The order of the low levels of BHe₂⁷⁺ (isosceles triangle with apex angle 30°, R = 0.8 bohr)

Two electrons move in the continuum around fixed nuclei: He(1) and He(2) are each a distance R from B, at an angle of 30°, where R = 0.8. In atomic units Ĥ = h₁ + h₂ + 1/r₁₂, with h = −∇²/2 − 2/r_He(1) − 5/r_B − 2/r_He(2). Energies omit the nuclear repulsion, 4/0.414 + 2·10/0.8 ≈ 34.66. The point group is C2v, with He(1) at (0, 0.21, −0.43), B at (0, 0, 0.34) and He(2) at (0, −0.21, −0.43). Levels are numbered 1¹A₁, 2¹A₁, … in each sector. How much of their order can be proved?

Bounds are rounded outwards (lower ones down, upper ones up). Gaps come from the printed numbers.

The states of h below −2.08 are counted by the eigenvalues above 1 of its Birman–Schwinger kernel. Expanding that in 1950 Sturmians, with a bound on the rest, shows that eigenvalue number 30 is at most 0.963, so there are only 29: 12×a₁ + 7×b₂ + 7×b₁ + 3×a₂. Gaussian orbitals |i⟩ approximate those, and 2×a₁ + 2×b₂ + 2×b₁ more allow for correlation. Bounds on their residuals prove h ≥ Σ eᵢ|i⟩⟨i| − 2.08(1 − P), where P projects on all 35. These are the main ones used below, with their radius about the centre of charge, their mean inverse distance from each kind of centre (which shows where they sit) and their e:

orbital | √⟨r²⟩ | ⟨1/r_He(1)⟩ | ⟨1/r_B⟩ | e
1a₁ | 0.459 | 1.39 | 4.82 | −17.701
2a₁ | 0.626 | 2.72 | 1.73 | −11.612
1b₂ | 0.818 | 1.48 | 1.42 | −7.727
1b₁ | 0.850 | 1.23 | 1.45 | −7.339
3a₁ | 1.2 | 0.86 | 1.39 | −6.145
4a₁ | 1.1 | 1.28 | 1.27 | −5.209
2b₂ | 1.2 | 1.16 | 1.10 | −4.847
5a₁ | 1.5 | 0.99 | 0.88 | −4.637

Without repulsion a configuration has its bare energy, the sum of its e. A state with an electron outside P is only known to lie above −17.701 − 2.08 = −19.781, a ceiling on every bound from these orbitals. Bazley's projection restores part of the repulsion: by Cauchy–Schwarz, 1/r₁₂ is at least the operator that is (Q r₁₂ Q)⁻¹ on a set Q of configurations and 0 elsewhere, so that replacement lowers every level. Here Q holds all 1225 products, and the true Ĥ in the same space gives upper bounds (19 s). Each gap is relative to the level's distance below the one-electron ion at −17.698.

level | leading configuration (uncertified) | its bare energy | lower | upper | gap
1¹A₁ | (1a₁)² 98% | −17.701 − 17.701 = −35.402 | −32.835 | −32.569 | 1.8%
1³A₁ | 1a₁ 2a₁ over 99% | −17.701 − 11.612 = −29.313 | −28.079 | −28.031 | 0.46%
2¹A₁ | 1a₁ 2a₁ 97% | −17.701 − 11.612 = −29.313 | −27.713 | −27.526 | 1.9%
1³B₂ | 1a₁ 1b₂ 99% | −17.701 − 7.727 = −25.428 | −24.215 | −24.177 | 0.59%
1¹B₂ | 1a₁ 1b₂ 98% | −17.701 − 7.727 = −25.428 | −24.079 | −23.996 | 1.3%
1³B₁ | 1a₁ 1b₁ 99% | −17.701 − 7.339 = −25.040 | −23.821 | −23.786 | 0.57%
1¹B₁ | 1a₁ 1b₁ 97% | −17.701 − 7.339 = −25.040 | −23.682 | −23.601 | 1.4%
2³A₁ | 1a₁ 3a₁ 98% | −17.701 − 6.145 = −23.846 | −22.812 | −22.780 | 0.63%
3¹A₁ | 1a₁ 3a₁ 95% | −17.701 − 6.145 = −23.846 | −22.693 | −22.609 | 1.7%
3³A₁ | 1a₁ 4a₁ 92% | −17.701 − 5.209 = −22.910 | −21.946 | −21.902 | 1.0%
4¹A₁ | 1a₁ 4a₁ 90% | −17.701 − 5.209 = −22.910 | −21.871 | −21.758 | 2.8%
2³B₂ | 1a₁ 2b₂ 98% | −17.701 − 4.847 = −22.548 | −21.594 | −21.541 | 1.4%
5¹A₁ | 1a₁ 5a₁ 82% | −17.701 − 4.637 = −22.338 | −21.594 | −21.492 | 2.7%
4³A₁ | 1a₁ 5a₁ 92% | −17.701 − 4.637 = −22.338 | −21.568 | −21.504 | 1.7%
2¹B₂ | 1a₁ 2b₂ 96% | −17.701 − 4.847 = −22.548 | −21.558 | −21.481 | 2.0%

The same calculation puts every other level at −21.463 or above, so exactly 8·1 + 7·3 = 29 states lie lower, counting each level's spin and spatial degeneracy. The proved order is 1¹A₁ < 1³A₁ < 2¹A₁ < 1³B₂ < 1¹B₂ < 1³B₁ < 1¹B₁ < 2³A₁ < 3¹A₁ < 3³A₁ < 4¹A₁ < {2³B₂, 5¹A₁, 4³A₁, 2¹B₂}, with overlapping enclosures in braces.

Separate Temple–Lehmann bounds with correlated Gaussians narrow 1¹A₁ to [−32.5827686, −32.5827458], 1³A₁ to [−28.0340176, −28.0339621] and 1³B₂ to [−24.18581, −24.18086].

Where one configuration makes up at least half of both a triplet and a singlet of the same symmetry, the best of these enclosures test Hund's rule. The means are those of the pure configuration in each spin:

configuration | levels | ⟨r₁₂⟩ | ⟨1/r₁₂⟩ | singlet − triplet | lower level
1a₁ 2a₁ | 1³A₁, 2¹A₁ | 0.878, 0.764 | 1.29, 1.79 | [0.3209621, 0.5080176] | triplet
1a₁ 1b₂ | 1³B₂, 1¹B₂ | 0.913, 0.843 | 1.28, 1.52 | [0.10186, 0.18981] | triplet
1a₁ 1b₁ | 1³B₁, 1¹B₁ | 0.913, 0.842 | 1.29, 1.54 | [0.104, 0.220] | triplet
1a₁ 3a₁ | 2³A₁, 3¹A₁ | 1.08, 1.05 | 1.10, 1.33 | [0.087, 0.203] | triplet
1a₁ 4a₁ | 3³A₁, 4¹A₁ | 1.16, 1.14 | 1.07, 1.25 | [0.031, 0.188] | triplet
1a₁ 2b₂ | 2³B₂, 2¹B₂ | 1.16, 1.14 | 1.04, 1.12 | [−0.017, 0.113] | undecided
1a₁ 5a₁ | 4³A₁, 5¹A₁ | 1.47, 1.47 | 0.814, 0.871 | [−0.090, 0.076] | undecided